15 strictly correlated electrons in a Gaussian dot

In the continuous plane, 15 electrons have a density ρ ∝ exp(−r²). Pairs at distance d repel with w = exp(−d/5)/d. V is the least mean repulsion of any plan, a joint distribution of the 15 positions with density ρ.

Bounds on V are rounded outwards (lower ones down, upper ones up), and percentages come from the printed numbers unless stated otherwise.

A first bound uses only ∫r²ρ = 15·1 = 15. As Σ_{i<j} d² = 15Σ|r_i|² − |Σr_i|², the mean d² of the 105 pairs is at most (1/7)·15 ≈ 2.14, and since w is falling and convex in d², V is at least 105 times w at that d²: V ≥ 53.5.

Upper bounds. The mean number N(r) within r is 1, 2, … at r = 0.263, 0.378, 0.472, 0.557, 0.637, 0.715, 0.793, 0.873, 0.957, 1.05, 1.15, 1.27, 1.42, 1.65. Cut ρ into 1500 thin annuli of equal weight, deal them into 100 equally likely configurations, optimize each one's angles and rotate it at random. Placing electrons at N(r) = t, 1 + t, 2 + t, … for 0 < t < 1 gives V ≤ 80.445, the zigzag t, 2 − t, 2 + t, 4 − t, 4 + t, … gives 80.281, and annealing the deal gives 80.212 (19 s).

Lower bounds. Suppose w ≥ g = u(r) + u(r′) + Σ_{l≤L} K_l(r, r′) cos lθ at all radii and mutual angles θ, where each kernel K_l is positive semidefinite. Summed over all pairs and self-pairs, its term is a sum of squared multipole moments, which average at least those of ρ (zero for l > 0). So V ≥ 14∫ρu + ½∬ρρK₀ − ½Σ∫ρK_l(r, r). A semidefinite program finds g in 20 radial splines, and interval arithmetic checks it everywhere, lowering it slightly where needed. Gaps to the best plan are relative to its repulsion:
L | unknowns | V ≥ | gap | time | g at r = r′ = 0.83
0 | 210 | 51.027 | 36% | 6 s | 0.432
1 | 420 | 69.201 | 14% | 10 s | 0.670 + 0.354 cos θ
2 | 630 | 75.935 | 5.3% | 8 s | 0.812 + 0.554 cos θ + 0.174 cos 2θ
3 | 840 | 78.643 | 2.0% | 8 s | 0.907 + 0.698 cos θ + 0.290 cos 2θ + 0.093 cos 3θ
4 | 1050 | 79.675 | 0.67% | 11 s | 0.970 + 0.797 cos θ + 0.364 cos 2θ + 0.154 cos 3θ + 0.050 cos 4θ
6 | 1470 | 80.120 | 0.11% | 17 s | 1.030 + 0.895 cos θ + 0.445 cos 2θ + 0.218 cos 3θ + 0.098 cos 4θ + 0.037 cos 5θ + 0.009 cos 6θ
8 | 1890 | 80.124 | 0.11% | 31 s | 1.031 + 0.897 cos θ + 0.447 cos 2θ + 0.220 cos 3θ + 0.099 cos 4θ + 0.038 cos 5θ + 0.010 cos 6θ + 0.001 cos 7θ
Terms of g under 0.0005 in size are left out.

So 80.124 ≤ V ≤ 80.212. What follows is uncertified. In the best plan, multipole fluctuations account for 15% of the unrounded gap (l = 1), 8% (l = 2), 2% (l = 3) and 3% (l = 4). The rest is any other l, w − g on the plan's pairs, and discretization.

The bound's derivative approximates the Kantorovich potential v = δV/δρ; a trap −v would balance the repulsion. The last three columns are averages over the best plan, for an electron at r and for the count within r:
r | N(r) | ρ | v − v(2.1) | outward force | distance to nearest neighbour | count's variance
0.12 | 0.21 | 4.7 | 12.8 | 3.0 | 0.47 | 0.2
0.2 | 0.59 | 4.6 | 12.6 | 4.2 | 0.47 | 0.2
0.39 | 2.12 | 4.1 | 11.5 | 7.1 | 0.49 | 0.3
0.53 | 3.67 | 3.6 | 10.5 | 8.3 | 0.51 | 0.2
0.65 | 5.17 | 3.1 | 9.40 | 9.1 | 0.54 | 0.3
0.77 | 6.71 | 2.6 | 8.28 | 9.4 | 0.56 | 0.3
0.89 | 8.21 | 2.2 | 7.15 | 9.4 | 0.59 | 0.3
1 | 9.48 | 1.8 | 6.14 | 8.9 | 0.64 | 0.3
1.2 | 11.45 | 1.1 | 4.48 | 7.6 | 0.73 | 0.3
1.4 | 12.89 | 0.67 | 3.09 | 6.2 | 0.79 | 0.5
1.8 | 14.41 | 0.19 | 1.06 | 4.1 | 1.1 | 0.2
2.1 | 14.82 | 0.058 | 0 | 3.0 | 1.3 | 0.1

How closely the rounded series for g follow w at r = r′ = 0.83 (rounded and not yet lowered, they can slightly exceed it):
θ | w | L = 1 | L = 2 | L = 4 | L = 8
15° | 4.420 | 1.012 | 1.498 | 2.189 | 2.499
30° | 2.136 | 0.977 | 1.379 | 1.817 | 1.938
45° | 1.386 | 0.920 | 1.204 | 1.375 | 1.385
60° | 1.021 | 0.847 | 1.002 | 1.008 | 1.016
75° | 0.808 | 0.762 | 0.805 | 0.777 | 0.806
90° | 0.674 | 0.670 | 0.638 | 0.656 | 0.673
105° | 0.583 | 0.578 | 0.518 | 0.582 | 0.581
120° | 0.522 | 0.493 | 0.448 | 0.519 | 0.520
150° | 0.453 | 0.363 | 0.419 | 0.437 | 0.452
180° | 0.432 | 0.316 | 0.432 | 0.433 | 0.431

Each program's dual is a relaxed pair distribution. In any plan 15 + 2⟨Σ_{i<j} cos lθ⟩ is a mean square, but these distributions need to keep it nonnegative only for l ≤ L:
l | L = 1 | L = 2 | L = 4 | L = 8 | plan
1 | 0.1 | 0.2 | 0.1 | 0.04 | 0.2
2 | −186 | 0.6 | 1.5 | 1.7 | 1.8
3 | 54 | −172 | 0.3 | 1.2 | 1.7
4 | 201 | 70 | 8 | 1.4 | 0.7
5 | −47 | 29 | −115 | 16 | 24
6 | −145 | 163 | 92 | 3.0 | 2.6